Temple's inequality for the Bose–Hubbard model on a graph of seven sites and twelve bonds

The bonds ⟨ij⟩ are 1–2, 1–3, 2–3, 2–4, 2–5, 2–6, 3–5, 3–6, 3–7, 4–6, 5–6, 6–7. N bosons have H = −Σ t(bᵢ†bⱼ + bⱼ†bᵢ) + Σ U nᵢ(nᵢ − 1)/2. Enclose the lowest eigenvalue E₀ for
  (a) N = 2; t = 3; U = 12 on site 5, −1 on sites 1, 4, 7 and 3 elsewhere
  (b) N = 2; t = 1; U = 1 on sites 2, 3, 6 and 6 elsewhere

Bounds on energies and overlaps are rounded outwards (lower ones down, upper ones up). Percentages come from the rounded numbers as printed.

(a) Use the symmetric wavefunction ψ of the N positions, labelled by the sites' occupations. A hop from a site with n bosons then carries a factor n. No off-diagonal element is positive, so by Perron–Frobenius some ground state is nonnegative and has every symmetry. Up to the site permutations (1 4 7)(2 6 3) and (1 4)(3 6), the amplitudes (with their weights) are ψ₁ on 2000000 (3), ψ₂ on 1100000 (12), ψ₃ on 1001000 (6), ψ₄ on 1000100 (6), ψ₅ on 1000010 (6), ψ₆ on 0200000 (3), ψ₇ on 0110000 (6), ψ₈ on 0100100 (6), ψ₉ on 0000200 (1). The weight w counts the configurations that share an amplitude, times N!/Π nᵢ!. H is symmetric for the squared norm Σ wψ², and ⟨H⟩ = Σ wψ(Hψ)/Σ wψ². On the amplitudes, H acts as
  (Hψ)₁ = −ψ₁ − 12ψ₂
  (Hψ)₂ = −3ψ₁ − 3ψ₂ − 3ψ₃ − 3ψ₄ − 3ψ₅ − 3ψ₆ − 3ψ₇
  (Hψ)₃ = −6ψ₂ − 6ψ₅
  (Hψ)₄ = −6ψ₂ − 3ψ₅ − 6ψ₈
  (Hψ)₅ = −6ψ₂ − 6ψ₃ − 3ψ₄ − 6ψ₇
  (Hψ)₆ = −12ψ₂ + 3ψ₆ − 12ψ₇ − 6ψ₈
  (Hψ)₇ = −6ψ₂ − 6ψ₅ − 6ψ₆ − 6ψ₇ − 6ψ₈
  (Hψ)₈ = −6ψ₄ − 3ψ₆ − 6ψ₇ − 6ψ₈ − 3ψ₉
  (Hψ)₉ = −18ψ₈ + 12ψ₉

Delete row and column 7. What is left maps (3, 4, 3, 4, 4, 4, 5, 4) to (−51, −66, −48, −66, −54, −66, −78, −42), so none of its levels is below the smallest entry-by-entry ratio of the second vector to the first (Barta). By interlacing, the second level of these equations is at least β = −17. Then ⟨(H − E₀)(H − β)⟩ ≥ 0 gives E₀ ≥ ⟨H⟩ − σ²/(β − ⟨H⟩), for a state of variance σ² with ⟨H⟩ < β (Temple), while E₀ ≤ ⟨H⟩.

ψ = (1, 2, 1, 2, 2, 4, 4, 3, 2) has Hψ = (−25, −48, −24, −36, −48, −78, −90, −72, −30), and
  ⟨ψ|ψ⟩ = 3 + 48 + 6 + 24 + 24 + 48 + 96 + 54 + 4 = 307
  ⟨ψ|Hψ⟩ = −75 − 1152 − 144 − 432 − 576 − 936 − 2160 − 1296 − 60 = −6831
  ⟨Hψ|Hψ⟩ = 1875 + 27648 + 3456 + 7776 + 13824 + 18252 + 48600 + 31104 + 900 = 153435
So ⟨H⟩ = −6831/307 ≤ −22.2508 and σ² = 153435/307 − (6831/307)² ≈ 4.6895. In terms of the three sums, Temple's bound is (β⟨ψ|Hψ⟩ − ⟨Hψ|Hψ⟩)/(β⟨ψ|ψ⟩ − ⟨ψ|Hψ⟩), so E₀ ≥ [−17·(−6831) − 153435]/[−17·307 + 6831] = −9327/403 ≥ −23.1440.

ψ = (4, 7, 4, 5, 7, 12, 13, 10, 5) has Hψ = (−88, −156, −84, −123, −159, −264, −294, −219, −120), and
  ⟨ψ|ψ⟩ = 48 + 588 + 96 + 150 + 294 + 432 + 1014 + 600 + 25 = 3247
  ⟨ψ|Hψ⟩ = −1056 − 13104 − 2016 − 3690 − 6678 − 9504 − 22932 − 13140 − 600 = −72720
  ⟨Hψ|Hψ⟩ = 23232 + 292032 + 42336 + 90774 + 151686 + 209088 + 518616 + 287766 + 14400 = 1629930
So ⟨H⟩ = −72720/3247 ≤ −22.3960 and σ² = 1629930/3247 − (72720/3247)² ≈ 0.3969. Then E₀ ≥ [−17·(−72720) − 1629930]/[−17·3247 + 72720] ≥ −22.4697. This state's squared overlap with the ground state is at least (β − ⟨H⟩)/(β − E₀) (Eckart), and so by the lower bound at least 0.986.

Hence −22.4697 ≤ E₀ ≤ −22.3960, a gap of 0.34% of the trial energy's depth below the best unsymmetrized configuration (at −1). Numerically (uncertified) E₀ ≈ −22.4113, so the lower bound has 79% of the slack.

(b) Now
  (Hψ)₁ = 6ψ₁ − 4ψ₂
  (Hψ)₂ = −ψ₁ − ψ₂ − ψ₃ − ψ₄ − ψ₅ − ψ₆ − ψ₇
  (Hψ)₃ = −2ψ₂ − 2ψ₅
  (Hψ)₄ = −2ψ₂ − ψ₅ − 2ψ₈
  (Hψ)₅ = −2ψ₂ − 2ψ₃ − ψ₄ − 2ψ₇
  (Hψ)₆ = −4ψ₂ + ψ₆ − 4ψ₇ − 2ψ₈
  (Hψ)₇ = −2ψ₂ − 2ψ₅ − 2ψ₆ − 2ψ₇ − 2ψ₈
  (Hψ)₈ = −2ψ₄ − ψ₆ − 2ψ₇ − 2ψ₈ − ψ₉
  (Hψ)₉ = −6ψ₈ + 6ψ₉

Delete row and column 7. What is left maps (2, 4, 3, 4, 4, 4, 5, 3) to (−4, −21, −16, −22, −18, −22, −25, −12), so β = −11/2.

ψ = (1, 2, 1, 2, 2, 4, 4, 3, 1) has Hψ = (−2, −16, −8, −12, −16, −26, −30, −23, −12), and
  ⟨ψ|ψ⟩ = 3 + 48 + 6 + 24 + 24 + 48 + 96 + 54 + 1 = 304
  ⟨ψ|Hψ⟩ = −6 − 384 − 48 − 144 − 192 − 312 − 720 − 414 − 12 = −2232
  ⟨Hψ|Hψ⟩ = 12 + 3072 + 384 + 864 + 1536 + 2028 + 5400 + 3174 + 144 = 16614
So ⟨H⟩ = −2232/304 = −279/38 ≤ −7.3421 and σ² = 16614/304 − (2232/304)² ≈ 0.7448. Then E₀ ≥ [−(11/2)·(−2232) − 16614]/[−(11/2)·304 + 2232] = −2169/280 ≥ −7.7465.

ψ = (2, 7, 4, 6, 8, 13, 14, 11, 5) has Hψ = (−16, −54, −30, −44, −56, −93, −106, −80, −36), and
  ⟨ψ|ψ⟩ = 12 + 588 + 96 + 216 + 384 + 507 + 1176 + 726 + 25 = 3730
  ⟨ψ|Hψ⟩ = −96 − 4536 − 720 − 1584 − 2688 − 3627 − 8904 − 5280 − 180 = −27615
  ⟨Hψ|Hψ⟩ = 768 + 34992 + 5400 + 11616 + 18816 + 25947 + 67416 + 38400 + 1296 = 204651
So ⟨H⟩ = −27615/3730 = −5523/746 ≤ −7.4034 and σ² = 204651/3730 − (27615/3730)² ≈ 0.0546. Then E₀ ≥ [−(11/2)·(−27615) − 204651]/[−(11/2)·3730 + 27615] ≥ −7.4322. This state's squared overlap with the ground state is at least 0.985.

Hence −7.4322 ≤ E₀ ≤ −7.4034, a gap of 0.39% of the trial energy's depth below the best unsymmetrized configuration (at 0). Numerically E₀ ≈ −7.4097, so the lower bound has 78% of the slack.